Two unequal rooms joined by three doors

The hard box 0 < x < 11, 0 < y < 11 has a thin hard wall at x = 7, open for 0 < y < 1, 2 < y < 4 and 9 < y < 11. Bound the lowest levels of the continuum −∇².

Bounds, including those on the lowest level's shift, are rounded outwards (lower ones down, upper ones up). Gaps, percentages and the shift come from the printed numbers.

Without the wall, the first levels are 2π²/121 = 0.1631 and 5π²/121 = 0.4078. With the doors shut, the first is 170π²/5929 = 0.2829875. At energy E, the mode sin qy with q = mπ/11 has κ = √(q² − E), and with unit value at the wall and zero at both ends, its slope drops there by D = κ(coth 7κ + coth 4κ).

Weinstein's method lowers the levels by relaxing ψ = 0 on the wall to the single condition ∫gψ dy = 0. Take g = 3 on (1, 1.25), 3 on (1.25, 1.75), 8 on (1.75, 2), 12 on (4, 4.25), 3 on (4.25, 8.75) and 3 on (8.75, 9), so that G = ∫g sin qy dy = [3 cos(q) + 5 cos(7q/4) − 8 cos(2q) + 12 cos(4q) − 9 cos(17q/4) − 3 cos(9q)]/q. At E = 0.275:

m | κ | D | G | G²/D ≤
1 | 0.43981021i | −7.065 | 17.1583 | −41.67
2 | 0.22642 | 0.5612 | −0.699 | 0.88
3 | 0.6776 | 1.361 | −0.679 | 0.34
4 | 1.0149 | 2.030 | 2.962 | 4.33
5 | 1.32822 | 2.657 | 1.766 | 1.18
6 | 1.6314 | 3.263 | 6.074 | 11.31
7 | 1.929 | 3.858 | 0.515 | 0.07
8 | 2.224 | 4.448 | −2.868 | 1.85
9 | 2.5163 | 5.033 | −5.011 | 4.99
10 | 2.8074 | 5.615 | −4.876 | 4.24

The later terms add at most 8.86, for a total of at most −3.62. A negative total means that the constraint removes the one level below E, so λ₁ ≥ 0.275. From above, let ψ solve −∇²ψ = Eψ in each room. Across the doors it is piecewise linear, with 0 at the ends and 1 at 0.5, 5 at 2.5, 6 at 3, 6 at 3.5, 2 at 9.5 and 2 at 10. Its transform is F = [4 sin(q/2) − 2 sin(q) − 10 sin(2q) + 8 sin(5q/2) + 2 sin(3q) + 12 sin(7q/2) − 12 sin(4q) − 4 sin(9q) + 4 sin(19q/2) + 2 sin(10q)]/q². At E = 0.278:

m | κ | D | F | F²D ≤
1 | 0.44321i | −11.41 | 7.255 | −600.5
2 | 0.2197 | 0.5522 | 6.830 | 25.8
3 | 0.6754 | 1.357 | 6.187 | 52.0
4 | 1.01345 | 2.028 | −4.192 | 35.7
5 | 1.327 | 2.654 | −3.986 | 42.2
6 | 1.6305 | 3.261 | −6.938 | 157.0
7 | 1.9284 | 3.857 | 0.564 | 1.3
8 | 2.223 | 4.446 | 2.4778 | 27.3
9 | 2.5157 | 5.031 | 4.711 | 111.7
10 | 2.807 | 5.614 | 2.660 | 39.8

The later terms add at most 80.9, for a total of at most −26.8. This has the sign of ∫|∇ψ|² − Eψ², so λ₁ ≤ 0.278. With several functions of each kind the sums become matrices, whose negative eigenvalues count the levels. The first row below starts afresh, with a constant g on each piece of wall and a single hat function in each door, and later rows subdivide these, most finely near the wall's tips.

functions g, ψ | λ₁ | λ₂ | λ₃ | λ₄ | λ₁'s gap/shift | time
2, 3 | 0.2723 to 0.2788 | 0.449 to 0.519 | 0.622 to 0.672 | 0.717 to 0.861 | 106% | 0.1 s
10, 10 | 0.27646 to 0.27730 | 0.5120 to 0.5150 | 0.6550 to 0.6610 | 0.8413 to 0.8493 | 14% | 0.1 s
20, 20 | 0.27676 to 0.27698 | 0.5135 to 0.5142 | 0.6572 to 0.6588 | 0.8450 to 0.8470 | 3.6% | 0.2 s
42, 44 | 0.276859 to 0.276880 | 0.5138 to 0.5139 | 0.6579 to 0.6581 | 0.8459 to 0.8462 | 0.34% | 0.4 s

The shift of λ₁ from the shut room is 0.006107 to 0.006129, and the table divides by the first. That is 5.1% of what removing the wall would give, with 45% of it open.